Random pinning in a harmonic cross-linked ladder: the zero-point energy

Atoms of mass 1 on the infinite cross-linked ladder (two legs, with both diagonals in every square) have one displacement x each. A site has 2 leg bonds, 1 rung bond and 2 diagonal bonds. A bond costs ½K(x_i − x_j)², with K = 1 (leg), 2 (rung) and 1 (diagonal), and each site has a tether 2x². Independently, with probability 1/4, each tether is removed.
Bound the quantum ground-state energy per atom, e, with ħ = 1.

Bounds and ranges, including those in percent, are rounded outwards (lower ends down, upper ends up). Gaps and other percentages come from the printed bounds.

Let ξ = 1 or 0 be the factor on a tether's stiffness, so that ξ_k = ⟨ξᵏ⟩ = 3/4 for every k ≥ 1. With D the force-constant matrix in mass-weighted coordinates, e = ½ tr √D per atom. This is 1.561353 to 1.561354 if every ξ = 1, and 1.157242 to 1.157277 if every ξ = 0. It is jointly concave in the ξ's and, as a trace norm, jointly convex in their square roots. By Jensen's inequality, the uniform crystal with ξ = 3/4 gives e ≤ 1.4759, and that with ξ = 9/16 = ⟨√ξ⟩² gives e ≥ 1.4074. Raising one ξ lowers D^(−1/2), and with it the slope of e in any other, so e is also concave in the probability. Two pure domains thus give e ≥ 3/4 × 1.561353 + 1/4 × 1.157242 ≥ 1.4603.

At most μ₀ = 1 mode per atom can have ω > 0. The moments μ_k = tr Dᵏ per atom are sums over closed walks on the atoms. Staying has the weight (6 + 4ξ)/m, and stepping along a bond −K/m. Using one tether j times brings a factor ξ_j:
μ₁ = 6 + 4ξ₁ = 9
μ₂ = 44 + 48ξ₁ + 16ξ₂ = 92
μ₃ = 336 + 528ξ₁ + 288ξ₂ + 64ξ₃ = 996
μ₄ = 2608 + 5376ξ₁ + 3968ξ₂ + 256ξ₁² + 1536ξ₃ + 256ξ₄ = 11104

Now 2e sums ω over the modes, and μ_k sums ω²ᵏ. By Hölder's inequality, e ≤ ½√(μ₀μ₁) ≤ 1.5000 and e ≥ ½√(μ₁³/μ₂) ≥ 1.4074. Polynomials that are nonnegative for ω ≥ 0 and have no odd power beyond ω, summed over the modes, do better:
(ω − 3)⁴(ω² + 12ω + 45) = ω⁶ − 45ω⁴ + 1215ω² − 3888ω + 3645 ≥ 0, so 7776e ≤ 3645μ₀ + 1215μ₁ − 45μ₂ + μ₃, or e ≤ 1.4707.
ω(ω − 3)⁴(ω³ + 12ω² + 52.2ω + 86.4) = ω⁸ − 37.8ω⁶ + 567ω⁴ − 5103ω² + 6998.4ω ≥ 0, so 13996.8e ≥ 5103μ₁ − 567μ₂ + 37.8μ₃ − μ₄, or e ≥ 1.4508.

Such polynomials with n double roots need the moments up to μ_2n, and the best roots are Gauss nodes. The moments are exact, from an expansion in the fluctuations of ξ with the listed number of terms.
n | μ_2n/μ_(2n−1) | terms | e ≥ | e ≤ | gap/upper bound | seconds from n − 1 to n
2 | 11.1 | 21 | 1.4566 | 1.4678 | 0.76% | 0.002
3 | 11.5 | 63 | 1.46399 | 1.46592 | 0.13% | 0.002
4 | 11.6 | 164 | 1.46527 | 1.46571 | 0.030% | 0.004
5 | 11.7 | 400 | 1.465565 | 1.465674 | 0.0074% | 0.005
6 | 11.8 | 946 | 1.465635 | 1.465666 | 0.0021% | 0.006
7 | 11.8 | 2170 | 1.465654 | 1.465665 | 0.00075% | 0.01
In all, 1.465654 ≤ e ≤ 1.465665.

The random mixture lies 0.364% to 0.366% above two pure domains. At other probabilities, with n = 15:
probability | μ₁ | μ₂ | e ≥ | e ≤ | excess over domains
0.1 | 9.6 | 101.6 | 1.523286 | 1.523287 | 0.153% to 0.155%
0.5 | 8 | 76 | 1.367840 | 1.367842 | 0.627% to 0.629%
0.75 | 7 | 60 | 1.266608 | 1.266627 | 0.660% to 0.665%
0.9 | 6.4 | 50.4 | 1.202750 | 1.202908 | 0.42% to 0.44%